The 4dπ level of LiH³⁺ at R = 4 bohr

An electron in ℝ³ has H = −½Δ − 3/r_A − 1/r_B in atomic units, with A and B fixed 4 apart. In ξ = (r_A+r_B)/4 and η = (r_B−r_A)/4, 4dπ has axial angular momentum m = 1, one node in ξ and one node in η. We enclose the 4dπ eigenvalue E.

Bounds are rounded outwards (lower ones down, upper ones up). Gaps and percentages come from the printed numbers, unless stated otherwise.

At R = 0 the level is the 4d state of charge 4, at −1/2. 3pπ and 4dπ never cross, so at large R they end at −1/2 (n = 3 on A) and −9/32 (n = 4 on A), 4dπ with parabolic numbers n₁ = 1, n₂ = 1.

With E = −(1/8)p², 2r_Ar_B(H−E) splits into
X = −∂(ξ²−1)∂ + 1/(ξ²−1) + p²(ξ²−1) − 16ξ on ξ > 1 and Y = −∂(1−η²)∂ + 1/(1−η²) + p²(1−η²) − 8η on |η| < 1.
Let α be X's second eigenvalue, and β Y's second. Both grow with p, and they cancel at the p of 4dπ. So any p and λ with α ≥ λ ≥ −β prove E ≥ −(1/8)p², and the reverse inequalities prove the reverse.

For a lower bound take p = 1.93 and λ = −8.62, and put ν = 16/2p = 800/193 and x = 3.86(ξ−1). Expand in Laguerre functions, f = √x e^(−x/2) Σ cₖLₖ⁽¹⁾(x), whose squared norms go as the binomials C(k+1,1). X is the diagonal 7.72(k+1) − ν(ν−1) − 16, plus D†D with D = x d/dx + x/2 − 607/193, minus 1.93/(x+7.72). D†D is a sum of squares that link neighbouring k. The last term is −1/4 plus more squares, since f²x/(x+7.72) is the minimum of (f−d)² + xd²/7.72 over a second series d with coefficients dₖ. Dropping the squares that reach k ≥ 3 can only lower X + 8.62. It leaves a diagonal tail ≥ 10.2 and this form, exact in the proof and rounded here:
−12.95c₀² − 10.45c₁² + 7.480c₂² + (2.645c₀ + 2c₁)² + 2(1.645c₁ + 3c₂)² + 0.25(c₀ − d₀)² + 0.5(c₁ − d₁)² + 0.75(c₂ − d₂)² + 0.06477(d₀ − d₁)² + 0.1943(d₁ − d₂)².
Gaussian elimination, here and below on the exact form, gives the pivots 0.315 (d₀), −5.90 (c₀), 0.746 (d₁), 3.80 (c₁), 0.888 (d₂), 0.456 (c₂). Each negative one counts an eigenvalue under λ, and with one negative pivot, α ≥ −8.62.

On series Σ (2l+1)uₗPₗ⁽¹⁾(η) of associated Legendre functions, Y − 8.62 has the form Σ C(l+1,2)[(2l+1)(l²+l−16.62)uₗ² + 8(l+2)(uₗ−uₗ₊₁)² + 3.7249(l+2)(l+3)(uₗ−uₗ₊₂)²/(2l+3)]. Dropping the squares that reach l ≥ 6 leaves a tail ≥ 25.38 and this symmetric 5×5 band matrix:
l | diagonal | to l+1 | to l+2 | pivot
1 | −10.92 | −24 | −8.940 | −10.9
2 | −7.372 | −96 | −31.93 | 45.4
3 | 225.4 | −240 | −74.50 | 104
4 | 1056 | −480 | – | 206
5 | 2762 | – | – | 398
With one negative pivot, β ≥ 8.62 and E ≥ −(1/8)(1.93)² ≥ −0.4657.

For an upper bound keep every square, but set the coefficients with k ≥ 3 or l ≥ 6 to zero, which can only raise α and β. At p = 1.91, λ = −8.8 and ν = 800/191, X + 8.8 gives
−13.16c₀² − 11.05c₁² + 6.345c₂² + (2.688c₀ + 2c₁)² + 2(1.688c₁ + 3c₂)² + 3(0.6885c₂)² + 0.25(c₀ − d₀)² + 0.5(c₁ − d₁)² + 0.75(c₂ − d₂)² + 0.06545(d₀ − d₁)² + 0.1963(d₁ − d₂)² + 0.3927d₂²,
with pivots 0.315 (d₀), −5.89 (c₀), 0.749 (d₁), 3.66 (c₁), 1.28 (d₂), −1.59 (c₂), so α < −8.8. Y − 8.8 gives Σ C(l+1,2)[(2l+1)(l²+l−16.8)uₗ² + 8(l+2)(uₗ−uₗ₊₁)² + 3.6481(l+2)(l+3)(uₗ−uₗ₊₂)²/(2l+3)]:
l | diagonal | to l+1 | to l+2 | pivot
1 | −11.64 | −24 | −8.755 | −11.6
2 | −10.73 | −96 | −31.27 | 38.7
3 | 216.1 | −240 | −72.96 | 65.8
4 | 1179 | −480 | – | −241
5 | 3807 | – | – | 6487
With 2 negative pivots, β < 8.8 and E < −0.4560.

Keeping N Laguerre and L Legendre terms, and tuning p, gives these bounds on E. The spreads are the distances between the two bounds on α, and on β, at the true p.
N | L | α spread | β spread | lower | upper | gap/(−E) | time
0 | 0 | – | – | −1.05 | none | – | 6 ms
3 | 3 | 0.06 | 3 | −0.522 | −0.449 | 16% | 8 ms
3 | 5 | 0.06 | 0.09 | −0.4647 | −0.4608 | 0.84% | 9 ms
4 | 7 | 0.0002 | 0.0002 | −0.4617087 | −0.4616995 | 0.0020% | 9 ms
5 | 9 | 4×10⁻⁶ | 1×10⁻⁷ | −0.46170178 | −0.46170166 | 2.6×10⁻⁵% | 10 ms
6 | 9 | 2×10⁻⁷ | 1×10⁻⁷ | −0.4617017222 | −0.4617017148 | 1.6×10⁻⁶% | 10 ms
The first row, with no squares, solves 8p + 8/p − 64/p² = 18.25. With long cuts but one whole group of squares omitted, the bound is −0.741 without 8(1−η) (60% too low), −0.572 without D†D (24% too low), −0.546 without p²(1−η²) (18% too low) and −0.4636 without the differences of the dₖ (0.41% too low).

Uncertified, the eigenfunctions of X and Y for 4dπ have ⟨ξ⟩ = 2.085, ⟨ξ²⟩ = 5.308, ⟨η⟩ = 0.027 and ⟨η²⟩ = 0.279. So ⟨1/r_A⟩ = (1/2)(2.085 + 0.027)/(5.308 − 0.279) = 0.210, ⟨1/r_B⟩ = (1/2)(2.085 − 0.027)/(5.308 − 0.279) = 0.205. Their unrounded values give ⟨−½Δ⟩ = 0.373 and, by the virial theorem, dE/dR = 0.022.

Stretching LiH³⁺ in 4dπ, cuts that reach a gap of 0.01% before rounding give:
R | p | N | L | E
2 | 1.0 | 4 | 6 | [−0.50112, −0.50108]
4 | 1.9 | 4 | 7 | [−0.46171, −0.46169]
6 | 2.8 | 4 | 8 | [−0.42178, −0.42176]
10 | 4.3 | 4 | 10 | [−0.37367, −0.37366]
15 | 6.2 | 4 | 12 | [−0.34518, −0.34517]
30 | 12 | 4 | 16 | [−0.31418, −0.31416]
At R = 2 the level is below both its limits, so neither −1/2 nor −9/32 bounds it from below.